A renormalized lower bound for the transverse-field Ising chain

Each site n ∈ ℤ has a spin ½, with Pauli matrices Xₙ, Yₙ, Zₙ, and

H = Σₙ [−XₙXₙ₊₁ − 1.5 Zₙ].

Bound the ground-state energy per site, e, by consistent marginals that a matrix-product tensor compresses.

Bounds are rounded outwards (lower ones down, upper ones up). Gaps come from the printed numbers.

Take the matrix-product state with A(↑) = [[5, 0], [0, 2]] and A(↓) = [[0, 2], [2, 0]]. On the entries 11, 12, 22 of a symmetric M, its transfer map M → ΣAMAᵀ is [[25, 0, 4], [0, 14, 0], [4, 0, 4]], with leading eigenvalue (29 + √505)/2 ≈ 25.74. Contracting with the fixed point [[0.845, 0], [0, 0.155]] (shown rounded) on both sides gives ⟨XₙXₙ₊₁⟩ = 0.33665 and ⟨Zₙ⟩ = 0.88934, so e ≤ −1.6706. Bond dimension χ = 16 gives e ≤ −1.671926. The best product state found has −1.562500, which puts the correlation energy at about 0.109426. Gaps to −1.671926, in brackets below, are fractions of that.

Minimizing the energy over density matrices of a window whose left and right marginals agree gives e ≥ −1.803 on 2 sites (120%), −1.716 on 3 (40%), −1.691 on 4 (17%), −1.6804 on 5 (7.7%), −1.6762 on 6 (3.9%), −1.6742 on 7 (2.1%) and −1.6732 on 8 (1.2%), the last in 18 s.

Beyond six sites, keep only ω = (1⊗W⊗1)ρ(1⊗W⊗1)ᵀ, of side 4χ², where W sends the inner spins to the product of their matrices: ↑↑ → [[25, 0], [0, 4]], ↑↓ → [[0, 10], [4, 0]], ↓↑ → [[0, 4], [10, 0]], ↓↓ → [[4, 0], [0, 4]], and so on. If R and L multiply in one more spin's matrix on the right and on the left, the next length's ω′ ⪰ 0 has tr_right ω′ = (1⊗R)ω(1⊗R)ᵀ and tr_left ω′ = (L⊗1)ω(L⊗1)ᵀ. The state is also averaged over the rotation by π about z, which the six-site ρ must respect. The true state meets all these conditions whatever the tensor, so each entry below is a lower bound on e. A column ends when it stalls, closes the gap or grows costly.

sites | side of ρ | the tensor above | a χ = 3 tensor with energy −1.671909 | a χ = 4 tensor with energy −1.671925
8 | 256 | −1.6732 (1.2%), 0.2 s | −1.6732 (1.2%), 0.3 s | −1.6732 (1.2%), 2 s
12 | 4096 | −1.67210 (0.16%), 0.3 s | −1.67206 (0.12%), 1 s | −1.67206 (0.12%), 12 s
16 | 65536 | −1.672013 (0.080%), 0.5 s | −1.671943 (0.016%), 3 s | −1.671943 (0.016%), 26 s
24 | 2²⁴ | −1.672006 (0.073%), 0.7 s | −1.671928 (0.0018%), 6 s | −1.671927 (0.00091%), 48 s
32 | 2³² | −1.672006 (0.073%), 0.7 s | not run | not run

Compression leaves a gap of 0.000001 at best in this table, 1274 times smaller than the 0.001274 of eight full sites. A random χ = 2 tensor gives −1.67221 (0.26%) on 12 sites. Altogether −1.671927 ≤ e ≤ −1.671926. The lower bound comes from the table's entry for 24 sites and χ = 4, and the upper from the state with χ = 16, by separate certificates that are not printed.

uncertified mean | optimum on 24 sites, χ = 4 | a trial state of large χ
XₙXₙ₊₁ | 0.3559 | 0.3559
Zₙ | 0.8773 | 0.8773